Two-mode Rabi model: lowest level of a sector

A doublet (σz = ±1, σ₊ = σ₋† = |↑⟩⟨↓|) couples to untruncated oscillators a and b. In units of a's quantum,
H = a†a + b†b + 2.5σz + 0.4(ab + a†b†)(σ₊ + σ₋).
Enclose the lowest energy E among the states that H connects to |0,0,↓⟩ (no quanta in a, none in b).

Bounds are rounded outwards (lower ones down, upper ones up). Gaps, misses and percentage errors come from the printed numbers.

abσ₊ annihilates |0,0,↓⟩, and a†b†σ₊ and a†b†σ₋ alternately generate |0,0,↓⟩, |1,1,↑⟩, |2,2,↓⟩, |3,3,↑⟩, |4,4,↓⟩, …. In this chain d(n) = ⟨n|H|n⟩ and β(n) = ⟨n−1|H|n⟩², counting sites from 0.
|2j,2j,↓⟩: d(2j) = 2j + 2j − 2.5 = 4j − 2.5, β(2j) = 0.16(2j)².
|2j+1,2j+1,↑⟩: d(2j+1) = (2j+1) + (2j+1) + 2.5 = 4j + 4.5, β(2j+1) = 0.16(2j+1)².
Thus d = −2.5, 4.5, 1.5, 8.5, 5.5, 12.5, 9.5, 16.5, … and β = 0, 0.16, 0.64, 1.44, 2.56, 4, 5.76, 7.84, ….

For any weight q > 0, a link can lower the energy by at most qψ(n)² + (β/q)ψ(n−1)², by a completed square. So H ≥ diag R, with R(n) = d(n) − q(n) − β(n+1)/q(n+1) and q(0) = 0. The weights q(2j) = 1.6(2j) and q(2j+1) = 1.6(2j+1) give
R(2j) = 4j − 2.5 − 1.6(2j) − 0.1(2j+1) = 0.6j − 2.6,
R(2j+1) = 4j + 4.5 − 1.6(2j+1) − 0.1(2j+2) = 0.6j + 2.7.
So R = −2.6, 2.7, −2, 3.3, −1.4, … and E ≥ R(0) = −2.6.

Now keep sites 0 to 3 exact. Beyond site 3, R(n) ≥ R(4) = −1.4 ≥ x = −2.5235, so there the pivots of H − x, eliminated inwards by p(n) = d(n) − x − β(n+1)/p(n+1), are at least q(n). From q(4) = 6.4, rounding down:
p(3): 11.0235 − 2.56/6.4 → 10.6235
p(2): 4.0235 − 1.44/10.6235 → 3.8879
p(1): 7.0235 − 0.64/3.8879 → 6.8588
p(0): 0.0235 − 0.16/6.8588 → 0.0001
All are positive, so E ≥ −2.5235. The state ψ = (100, −6, 1) has Σψ² = 10037 and Σdψ² = −25000 + 162 + 1.5 = −24836.5, and the links subtract 2(600√0.16 + 6√0.64) ≥ 489.6, so ⟨H⟩ ≤ (−24836.5 − 489.6)/10037 ≤ −2.5232.

The coupling lowers the level by S = d(0) − E ≈ 0.0233. Each row is a separate certificate, whose pivots keep more digits than the worked ones.
last site kept | lower (pivots) | upper (chain cut there) | gap/S | time
1 | −2.52345 | −2.52278 | 0.029 | 4 ms
2 | −2.523353 | −2.523309 | 0.0019 | 4 ms
3 | −2.52332801 | −2.52332729 | 3.1e-5 | 5 ms
4 | −2.523327895 | −2.523327856 | 1.7e-6 | 4 ms

The bound −2.6 misses by 329% of S, of which 24% is ⟨R⟩ − R(0) and 76% the dropped squares. Uncertified, ⟨a†a⟩ ≈ 0.00368, ⟨b†b⟩ ≈ 0.00368 and ⟨σz⟩ ≈ −0.993.

Second-order perturbation theory about site 0 gives −2.5 − 0.16/7 ≈ −2.522857, which is too high by 2.0% of S. Fourth order adds (0.16/7²)(0.16/7 − 0.64/4) ≈ −0.000448, and the sum, −2.523305, is too high by 0.098% of S. Without the odd links (rotating-wave approximation) the lowest level is the unpaired |0,0,↓⟩, at −2.5, which is too high by 100% of S.

With the couplings scaled by λ, new round weights, and the miss and S taken from each row's upper bound:
λ | bound from the least R | E | its miss/S
0.25 | −2.50625 | [−2.50144, −2.50143] | 337%
0.5 | −2.52500 | [−2.50575, −2.50574] | 336%
1.5 | −2.7250 | [−2.5540, −2.5539] | 317%
2 | −2.900 | [−2.601, −2.600] | 300%